The transverse-field Ising model on an open chain of 14, at Γ = 1

With Pauli matrices on 14 sites, H = C − Γ Σ Xᵢ and C = Σ J ZᵢZⱼ over 13 bonds:
J = 2 on 2–3, 7–8, 12–13
J = 1 on 3–4, 11–12
J = −1 on 1–2, 4–5, 5–6, 6–7, 8–9, 9–10, 10–11, 13–14
Bound the lowest energy E₀.

Bounds are rounded outwards (lower ones down, upper ones up), and the values g(b) are rounded down before they are summed. Errors come from the printed bounds.

C is least, −16, in 2 configurations, such as {1,2,4,5,6,7,12} down. So −16 − 14×1 = −30 ≤ E₀ ≤ −16. Give each site half of its bonds' energy, of size at most ½Σ|J|. Xᵢ anticommutes with that, so E₀ ≥ −2×√(1² + 0.5²) − 6×√(1² + 1²) − 6×√(1² + 1.5²) ≥ −21.539.

No off-diagonal element is positive, so E₀ ≥ min Hψ/ψ over configurations, for any ψ > 0 (Barta). Take ψ = r^(C/2) with r = 0.66. If flipping site i raises C by 2bᵢ, then Hψ/ψ = Σ g(bᵢ) with g(b) = −b/2 − 0.66ᵇ, which is at least −1.788 at b = 3, −1.436 at 2, −1.16 at 1, −1 at 0, −1.016 at −1, −1.296 at −2, −1.979 at −3. The worst configuration at each value of C:
C | configurations | down spins of the worst | Hψ/ψ
−16 | 2 | {1,2,4,5,6,7,12} | 6g(3) + 6g(2) + 2g(1) ≥ −21.664
−14 | 20 | {2,4,5,6,7,12} | 5g(3) + 6g(2) + 2g(1) + g(−1) ≥ −20.892
−12 | 96 | {1,2,4,6,7,12} | 6g(3) + 3g(2) + 2g(1) + 2g(0) + g(−2) ≥ −20.652
−10 | 300 | {1,4,5,6,7,12} | 4g(3) + 6g(2) + g(1) + 2g(−1) + g(−3) ≥ −20.939
−8 | 696 | {2…7,12} | 4g(3) + 5g(2) + g(1) + g(0) + g(−1) + 2g(−3) ≥ −21.466
−6 | 1284 | {1,5,6,7,12} | 4g(3) + 4g(2) + g(1) + g(0) + g(−1) + g(−2) + 2g(−3) ≥ −21.326
−4 | 1952 | {2,3,4,6,7,12} | 4g(3) + 3g(2) + g(1) + g(0) + g(−1) + 2g(−2) + 2g(−3) ≥ −21.186
−2 | 2492 | {1,5,7,12} | 3g(3) + 3g(2) + 2g(1) + g(−1) + 3g(−2) + 2g(−3) ≥ −20.854
0 | 2700 | {1,8…13} | 2g(3) + 4g(2) + 2g(0) + 2g(−1) + 4g(−3) ≥ −21.268
2 | 2492 | {2…7,11,12,13} | 2g(3) + 3g(2) + 2g(0) + 2g(−1) + g(−2) + 4g(−3) ≥ −21.128
4 | 1952 | {1,5,7,8,12} | 2g(3) + 2g(2) + g(1) + g(0) + g(−1) + 3g(−2) + 4g(−3) ≥ −21.428
6 | 1284 | {2,3,4,6,9,12} | 2g(3) + g(2) + g(1) + g(0) + g(−1) + 4g(−2) + 4g(−3) ≥ −21.288
8 | 696 | {1,5,7,8,10,12} | 2g(3) + g(1) + g(0) + g(−1) + 5g(−2) + 4g(−3) ≥ −21.148
10 | 300 | {2,3,4,6,9,11,12} | g(3) + 2g(1) + g(−1) + 6g(−2) + 4g(−3) ≥ −20.816
12 | 96 | {2…6,9,11,12,13} | g(2) + 2g(0) + 2g(−1) + 3g(−2) + 6g(−3) ≥ −21.23
14 | 20 | {1,5,7,8,11,12,13} | 2g(0) + 2g(−1) + 4g(−2) + 6g(−3) ≥ −21.09
16 | 2 | {2,3,4,6,9,11,12,13} | 2g(−1) + 6g(−2) + 6g(−3) ≥ −21.682
So Barta's bound is E₀ ≥ −21.682.

The eigenvector certifies −19.63221 ≤ E₀ ≤ −19.63220. It has mean X ≈ 0.57, and weight ≈ 0.24 on the 2 minima of C. Optimized Barta and Rayleigh bounds, with sizes counted after symmetry, and errors from that upper end relative to the 3.6322 that it gains below −16:
  log ψ ∝ C (1 parameter): −21.661 (56%) and −19.149 (13%)
  a weight per bond (7 parameters): −21.383 (48%) and −19.183 (12%)
  + ZᵢZⱼ at distance 2 (13 parameters, 0.5 s): −20.303 (18%) and −19.474 (4.4%)
  + all ZᵢZⱼ (49 parameters, 3 s): −19.948 (8.7%) and −19.596 (1.0%)
  + any function of each bᵢ (49 parameters, 0.2 s): −19.948 (8.7%) and −19.596 (1.0%)
Minimizing ⟨H⟩ subject only to ⟨O†O⟩ ≥ 0 needs no enumeration. It gives −20.148 (14%; 154 moments) with O spanned by 1 and single Paulis, −20.148 (14%; 268 moments) with bond ZZ too and −19.731 (2.7%; 1378 moments, 1 s) with all bond strings.

The two simple lower bounds at other fields, each retuned:
Γ | anticommutation ≥ | r | Barta ≥ | E₀ ≤
0.25 | −16.43 | 0.41 | −16.57 | −16.21
3 | −45.19 | 0.8505 | −45.20 | −43.83
10 | −141.00 | 0.9514 | −141.01 | −140.55